Thermal magnetization of the spin-½ Heisenberg antiferromagnet in a field on the kagome lattice at T = 8

The infinite kagome lattice has sites A, B and C in each cell (x,y). The bonds are A–B, A–B(−1,0), A–C, A–C(0,−1), B–C, B–C(1,−1) and their translates, where a bare letter means cell 0. Each site has Pauli matrices σ = (X, Y, Z), and H is the sum of σᵢ·σⱼ over bonds and −Zᵢ over sites. Bound ⟨Z₁⟩, where spin 1 is on A, in any equilibrium state at temperature T = 8 that has all of H's symmetries.

Bounds are rounded outwards (lower ones down, upper ones up), unless marked "about". Gaps come from the printed numbers.

In equilibrium no local operator a can lower the free energy, which gives the energy–entropy balance ⟨a†[H,a]⟩/T ≥ ⟨a†a⟩ ln(⟨a†a⟩/⟨aa†⟩). The right side is convex, and so at least its tangent (1 + t)⟨a†a⟩ − c⟨aa†⟩ whenever c ≥ eᵗ.

Number the nearby sites 2 = B, 3 = B(−1,0), 4 = C, 5 = C(0,−1), 6 = A(1,0), 7 = C(1,−1). Then [H, X₁] = −2iZ₁Y₂ + 2iY₁Z₂ − 2iZ₁Y₃ + 2iY₁Z₃ − 2iZ₁Y₄ + 2iY₁Z₄ − 2iZ₁Y₅ + 2iY₁Z₅ − 2iY₁ and [H, Z₁] = −2iY₁X₂ + 2iX₁Y₂ − 2iY₁X₃ + 2iX₁Y₃ − 2iY₁X₄ + 2iX₁Y₄ − 2iY₁X₅ + 2iX₁Y₅, and so on. Symmetry, with complex conjugation, reduces the averages needed below to m₁ = ⟨Z₁⟩, m₂ = ⟨X₁X₂⟩ and m₃ = ⟨Z₁Z₂⟩. Each inequality is scaled to whole numbers.

For a lower bound:
a = X₂ + iY₂ has ⟨a†a⟩ = 2 − 2m₁, ⟨aa†⟩ = 2 + 2m₁ and ⟨a†[H,a]⟩ = −4 + 20m₁ − 16m₂ − 16m₃, and with t = 1/4, c = 9/7 gives −3 + 53m₁ − 14m₂ − 14m₃ ≥ 0.
The positive operator (1 + Z₂Z₄)(1 + Z₁Z₄) gives 1 + 3m₃ ≥ 0.
The positive operator (1 + X₂X₄)(1 + X₁X₄) gives 1 + 3m₂ ≥ 0.
Added with weights 3, 14, 14, these make 19 + 159m₁ ≥ 0. So m₁ ≥ −19/159, about −0.119.

For an upper bound:
a = X₂ − iY₂ has ⟨a†a⟩ = 2 + 2m₁, ⟨aa†⟩ = 2 − 2m₁ and ⟨a†[H,a]⟩ = 4 − 12m₁ − 16m₂ − 16m₃, and with t = 1/2, c = 5/3 gives 5 − 47m₁ − 12m₂ − 12m₃ ≥ 0.
The positive operator (1 + Z₂Z₄)(1 + Z₁Z₄) gives 1 + 3m₃ ≥ 0.
The positive operator (1 + X₂X₄)(1 + X₁X₄) gives 1 + 3m₂ ≥ 0.
Added with weights 1, 4, 4, these make 13 − 47m₁ ≥ 0. So m₁ ≤ 13/47, about 0.277.

Imposing this for every a on k connected sites, at 12 equally spaced t up to ±1.1, with stationarity and positive density matrices on k + 1 sites, is a semidefinite program. Gaps are relative to the last interval's midpoint, 0.0755.
k | shapes of k sites | unknown averages | m₁ ≥ | m₁ ≤ | gap | time
1 | 1 | 3 | −0.257 | 0.344 | 796% | 0.05 s
2 | 1 | 15 | −0.026 | 0.170 | 260% | 0.1 s
3 | 3 | 81 | 0.014 | 0.137 | 163% | 3 s

At k = 3, the range is [−1.000, 1.000] without the balance inequalities, [−0.027, 0.229] with only the negative t, [0.013, 0.137] with only the positive t, and [0.010, 0.138] with four t up to ±0.9. Leaving out stationarity changes neither end by as much as 0.001. At other temperatures, with the t spaced to suit, it is [0.023, 0.033] at T = 32, [0.030, 0.067] at T = 16, [−0.048, 0.247] at T = 4 and [−0.121, 0.355] at T = 2.